When does a Dirac level dive? Critical couplings of the softened Coulomb field 1/(0.04 + √(r² + 0.0016)) in two dimensions

In the continuum in two dimensions (ħ = c = 1, unit mass), the radial Dirac equations are G′ + κG/r = (1 + E − V)F and F′ − κF/r = (1 − E + V)G. Here V = −ζf, with f = 1/(0.04 + √(r² + 0.0016)). For κ = −1/2, 1/2 and −3/2, bound the ζ at which the lowest level reaches the lower continuum, E = −1. Errors are relative to that ζ.

Bounds are rounded outwards (lower ones down, upper ones up). Errors come from the printed numbers.

At E = −1, eliminating F leaves the form ∫[(G′ + κG/r)²/(ζf) + (2 − ζf)G²] dr, which is positive until the level dives. Completing the square with any y(r) gives ζ ≥ inf L, where L = (2 + y′ − 2κy/r)/((1 + y²)f). Setting the form to zero for a trial G, with averages in G², gives ζ ≤ (1 + √(1 + PK))/P, with P = ⟨f⟩ and K = ⟨(G′/G + κ/r)²/f⟩. From a simple start, and with coefficients from convex optimization, each step adds the term that does best and can be rounded and proved in interval arithmetic, with near ties going to the shorter formula. A few of the others, picked by rank, are compared with it, using unrounded and uncertified optima. The tables give L at a few radii, the lower bound's error, and the time to round and prove it. Errors are measured from the middle of a validated node count's interval.

Take κ = −1/2.
1. With y = 0.8, L = (2 + 0.8/r)/(1.64f) ≥ 0.87, tightest at r ≈ 0.14.
2. Adding ln(1 + 10r) removes 93% of the error. That gain would be 95% as large with 1/(0.2 + r) and 43% with 1/(0.05 + r). With y = 0.07 + 0.64 ln(1 + 10r), y′ + y/r = 0.07/r + 0.64 ln(1 + 10r)/r + 6.4/(1 + 10r) and L ≥ 1.199, tightest at r ≈ 0.067 and 0.59.
3. Adding 1/(0.5 + r) removes 67% of the error. That gain would be 96% as large with e^(−20r) and 28% with ln(1 + 2r). With y = −1.4 + 1.056 ln(1 + 10r) + 0.7/(0.5 + r), y′ + y/r = −1.4/r + 1.056(ln(1 + 10r)/r + 10/(1 + 10r)) + 1.4/(r(1 + 2r)²) and L ≥ 1.215, tightest at r ≈ 0.057 and 0.36.
4. Adding e^(−5r) removes 49% of the error. That gain would be 98% as large with r/√(1 + r²) and 22% with r/(0.05 + r). With y = −1.6 + 1.15 ln(1 + 10r) + 0.738/(0.5 + r) + 0.124e^(−5r), y′ + y/r = −1.6/r + 1.15(ln(1 + 10r)/r + 10/(1 + 10r)) + 1.476/(r(1 + 2r)²) + 0.124(1/r − 5)e^(−5r) and L ≥ 1.2189, tightest at r ≈ 0.070 and 0.30.
A node count gives 1.22294 < ζ < 1.22295.
step | L(0.02) | L(0.072) | L(0.2) | L(0.5) | L(1) | error | time
1 | 2.17 | 0.98 | 0.89 | 1.19 | 1.78 | 29% | 20 ms
2 | 1.365 | 1.200 | 1.221 | 1.201 | 1.219 | 2.0% | 50 ms
3 | 1.2589 | 1.2167 | 1.2203 | 1.2179 | 1.2432 | 0.65% | 0.2 s
4 | 1.2749 | 1.2190 | 1.2202 | 1.2204 | 1.2196 | 0.33% | 0.3 s
G = √r e^(−3.3r) has P ≈ 4.05440 and K = ⟨3.3²/f⟩ ≈ 3.78531, so ζ ≤ 1.244 (1.7%).

Take κ = 1/2.
1. With y = −0.8, L = (2 + 0.8/r)/(1.64f) ≥ 0.87, tightest at r ≈ 0.15.
2. Adding 1/√r removes 88% of the error. That gain would be 91% as large with r/(0.05 + r). With y = 0.9 − 0.628/√r, y′ − y/r = −0.9/r + 0.942/r^(3/2) and L ≥ 1.519, tightest at r ≈ 0.063 and 0.37.
3. Adding 1/(0.05 + r) removes 78% of the error. That gain would be 82% as large with e^(−10r). With y = 1.8 − 1.635/√r + 0.3416/(0.05 + r), y′ − y/r = −1.8/r + 2.4525/r^(3/2) − 6.832(1 + 40r)/(r(1 + 20r)²) and L ≥ 1.586, tightest at r ≈ 0.023, 0.12 and 0.53.
A node count gives 1.60497 < ζ < 1.60498.
step | L(0.01) | L(0.063) | L(0.17) | L(0.46) | L(1) | error | time
1 | 4.06 | 1.03 | 0.88 | 1.14 | 1.78 | 46% | 10 ms
2 | 2.317 | 1.520 | 1.569 | 1.536 | 1.979 | 5.4% | 70 ms
3 | 1.647 | 1.597 | 1.593 | 1.589 | 1.693 | 1.2% | 0.1 s
G = r^(3/2) e^(−5.5r) has P ≈ 3.00157 and K = ⟨(2/r − 5.5)²/f⟩ ≈ 5.19331, so ζ ≤ 1.691 (5.4%). G = r^(5/2) e^(−12r^(1/3)) has P ≈ 2.71786 and K = ⟨(3/r − 4/r^(2/3))²/f⟩ ≈ 3.80210, so ζ ≤ 1.6067 (0.11%).

Take κ = −3/2.
1. With y = 0.9, L = (2 + 2.7/r)/(1.81f) ≥ 2.07, tightest at r ≈ 0.25.
2. Adding r/(0.5 + r) removes 91% of the error. That gain would be 98% as large with ln(1 + 5r). With y = 0.26 + 1.65r/(0.5 + r), y′ + 3y/r = 0.78/r + 6.6(2 + 3r)/(1 + 2r)² and L ≥ 2.319, tightest at r ≈ 0.14 and 0.61.
3. Adding e^(−20r) removes 62% of the error. That gain would be 89% as large with r/√(0.01 + r²). With y = 0.25 + 1.634r/(0.5 + r) − 0.25e^(−20r), y′ + 3y/r = 0.75/r + 6.536(2 + 3r)/(1 + 2r)² + (5 − 0.75/r)e^(−20r) and L ≥ 2.3342, tightest at r ≈ 0.14 and 0.56.
A node count gives 2.34335 < ζ < 2.34336.
step | L(0.05) | L(0.14) | L(0.29) | L(0.58) | L(1) | error | time
1 | 3.22 | 2.18 | 2.08 | 2.28 | 2.70 | 12% | 10 ms
2 | 2.612 | 2.320 | 2.335 | 2.319 | 2.355 | 1.0% | 70 ms
3 | 2.3711 | 2.3345 | 2.3411 | 2.3343 | 2.3772 | 0.39% | 0.1 s
G = r^(3/2) e^(−5.7r) has P ≈ 3.09011 and K = ⟨5.7²/f⟩ ≈ 12.7966, so ζ ≤ 2.385 (1.8%). G = r² e^(−8.1√r) has P ≈ 2.92322 and K = ⟨(0.5/r − 4.05/√r)²/f⟩ ≈ 11.3919, so ζ ≤ 2.3457 (0.10%).

The local and trial bounds alone prove that κ = −1/2 dives before κ = 1/2, and prove that κ = 1/2 dives before κ = −3/2.